Moment hierarchy for the spin-1/2 XXZ model on a modulated diamond lattice, J = (0.6, 1, 0.5, 0.5), Δ = 0.5

Spins 1/2 with Pauli matrices X, Y, Z sit on an infinite diamond lattice with a periodic pattern of couplings. Its 3D cell has eight sites (A1 to A4, B, C1, C2, D), and B(0,0,1) is B shifted by (0,0,1) cells. Each cell's 16 bonds form four symmetry classes:
class 1, J₁ = 0.6: A1–B, A2–B, A3–B, A4–B(0,0,1) (making four-arm stars)
class 2, J₂ = 1: A1–C2(1,0,0), A2–C2, A3–C1(0,1,−1), A4–C1 (making three-site paths)
class 3, J₃ = 0.5: A1–D, A2–D(−1,1,0), A3–D(0,1,0), A4–D(−1,0,1) (making four-arm stars)
class 4, J₄ = 0.5: A1–C1, A2–C1(0,1,0), A3–C2(1,0,−1), A4–C2 (making three-site paths)
H = Σ J (XᵢXⱼ + YᵢYⱼ + Δ ZᵢZⱼ) counts each bond once, with Δ = 0.5. Bound the ground-state energy per site, e.

Bounds and proved ranges are rounded outwards (lower ends down, upper ends up). Gaps and percentages come from the printed numbers.

Let t₁, t₂, t₃, t₄ be the means of ⟨XX + YY⟩ over each class and z₁, z₂, z₃, z₄ those of ⟨ZZ⟩ over each class. Then e = 0.3 t₁ + 0.5 t₂ + 0.25 t₃ + 0.25 t₄ + 0.15 z₁ + 0.25 z₂ + 0.125 z₃ + 0.125 z₄. Averaged over spin rotations about z, a bond has ⟨XX⟩ = ⟨YY⟩ = t/2. One bond splits into blocks with ZZ = −1 and 1, with levels −1.5, 0.9, 0.3 in class 1; −2.5, 1.5, 0.5 in class 2; −1.25, 0.75, 0.25 in classes 3 and 4. Term by term, e ≥ −(1/2) × 1.5 − (1/2) × 2.5 − 1.25 = −3.2500.

Any state bounds e from above. These repeat a unit along the given cell vectors, perhaps with commuting or disjoint gates on top, so that interval arithmetic can evaluate them on the infinite lattice.
optimized unit | repeated by | e ≤
eight unentangled spins | (1,0,0) (0,1,0) (0,0,1) | −1.3 + 10⁻⁶
eight spins with 16 commuting gates exp(−iθSᶻSᶻ), one a bond, in local axes | (1,0,0) (0,1,0) (0,0,1) | −1.5475
one 16-site cluster | (1,0,0) (0,2,0) (0,0,1) | −1.5060
one 16-site cluster joined by four 4-site gates | (1,0,0) (0,2,0) (0,0,1) | −1.5522

The matrix ⟨P†Q⟩ over any list of operators is positive semidefinite in every state. A ground state averaged over symmetries keeps its energy, so entries can be equated under translations and 4 point operations, and many vanish or coincide by spin symmetries and time reversal. Optimizing over the remaining entries, or moments, is a semidefinite program, whose dual certificate is verified in interval arithmetic. Lists are centred on A1, B, C1 and D, with 1 included, and reach is the sum of an operator's sites' distances from the centre, in bonds. For example, with A1, B, C2(1,0,0), D as sites 0 to 3, the matrix's real part includes
P \ Q | X₀ | X₁ | X₂ | iZ₀Y₂ | iZ₀Y₃
X₀ | 1 | (1/2)t₁ | (1/2)t₂ | (1/2)t₂ | (1/2)t₃
X₁ | (1/2)t₁ | 1 | ⟨X₁X₂⟩ | 0 | 0
X₂ | (1/2)t₂ | ⟨X₁X₂⟩ | 1 | −z₂ | 0
iZ₀Y₂ | (1/2)t₂ | 0 | −z₂ | 1 | ⟨Y₂Y₃⟩
iZ₀Y₃ | (1/2)t₃ | 0 | 0 | ⟨Y₂Y₃⟩ | 1

rung | operators added (how many at each centre) | moments | e ≥ | relative gap to −1.5522 | seconds
1 | X, Y, Z to reach 1 (15+15+15+15); H's own bond strings to reach 1 (12+12+12+12) | 36 | −1.8422 | 19% | <0.1
2 | X, Y, Z to reach 3 (123+123+123+123); H's own bond strings to reach 3 (48+48+48+48) | 1182 | −1.8422 | 19% | 1
3 | other Pauli strings on bonds to reach 1 (24+24+24+24) | 1182 | −1.6800 | 8.2% | 1
4 | X, Y, Z to reach 5 (441+441+441+441); other Pauli strings on bonds to reach 3 (96+96+96+96) | 3522 | −1.6388 | 5.6% | 19

Starting from rung 3's −1.6800, each group of operators is either dropped or extended by one shell, and the extensions' gains were used to choose rung 4:
operators | e ≥ if dropped | next reach (how many) | moments | e ≥ if extended
X, Y, Z | −1.8422 | 4 (249+249+249+249) | 1774 | −1.6535
H's own bond strings | −1.6800 | not run | – | –
other Pauli strings on bonds | −1.8422 | 3 (96+96+96+96) | 1998 | −1.6537
Of the extensions that were run, that of X, Y, Z gains most, 0.0265 or 21% of that rung's gap.

Rung 4 raises the −3.2500 found by hand to −1.6388, with a separate certificate that isn't printed. So −1.6388 ≤ e ≤ −1.5522, which is 0.2522 to 0.3388 below the unentangled state's −1.3. Quantum Monte Carlo on 1728 sites at temperature 1/10 gives an uncertified −1.5704 ± 0.0007, 79% of the way from the lower bound to the upper. Minimizing and maximizing a mean under rung 3 and e ≤ −1.5522 bounds it too.
symmetry-averaged mean | rung 4, uncertified | best trial state | proved range
t₁ | −1.087 | −1.049 | −1.213 to −0.618
t₂ | −1.269 | −1.239 | −1.415 to −0.862
t₃ | −1.073 | −1.017 | not run
t₄ | −0.901 | −0.842 | not run
z₁ | −0.254 | −0.210 | not run
z₂ | −0.389 | −0.355 | not run
z₃ | −0.236 | −0.166 | not run
z₄ | −0.157 | −0.098 | −0.544 to 0.229
XX on A1–A2 (2 steps) | 0.409 | not run | −0.154 to 0.699
XX on A1–A3 (2 steps) | 0.408 | not run | −0.110 to 0.637
XX on A1–C2 (3 steps) | −0.374 | not run | −0.668 to 0.158
XX on A1–B(1,0,0) (3 steps) | −0.415 | not run | not run
XX on A1–A1(1,0,0) (4 steps) | 0.390 | not run | not run

At other values of Δ, rung 3 and a state with commuting gates, its repeating unit and angles chosen afresh for each row, give these bounds, beside some of the rung's uncertified means:
Δ | e ≥ | e ≤ | relative gap | z₁ | z₂ | z₃ | z₄ | XX on A1–A2
−0.1 | −1.4794 | −1.3963 | 6.0% | −0.20 | −0.29 | −0.19 | −0.13 | 0.49
0.1 | −1.5397 | −1.4406 | 6.9% | −0.22 | −0.32 | −0.21 | −0.14 | 0.48
0.3 | −1.6055 | −1.4914 | 7.7% | −0.24 | −0.36 | −0.23 | −0.15 | 0.46
0.7 | −1.7663 | −1.6082 | 9.8% | −0.34 | −0.45 | −0.33 | −0.23 | 0.41
0.9 | −1.8695 | −1.6729 | 12% | −0.42 | −0.53 | −0.41 | −0.32 | 0.36
1.3 | −2.1607 | −2.0253 | 6.7% | −0.68 | −0.74 | −0.68 | −0.59 | 0.19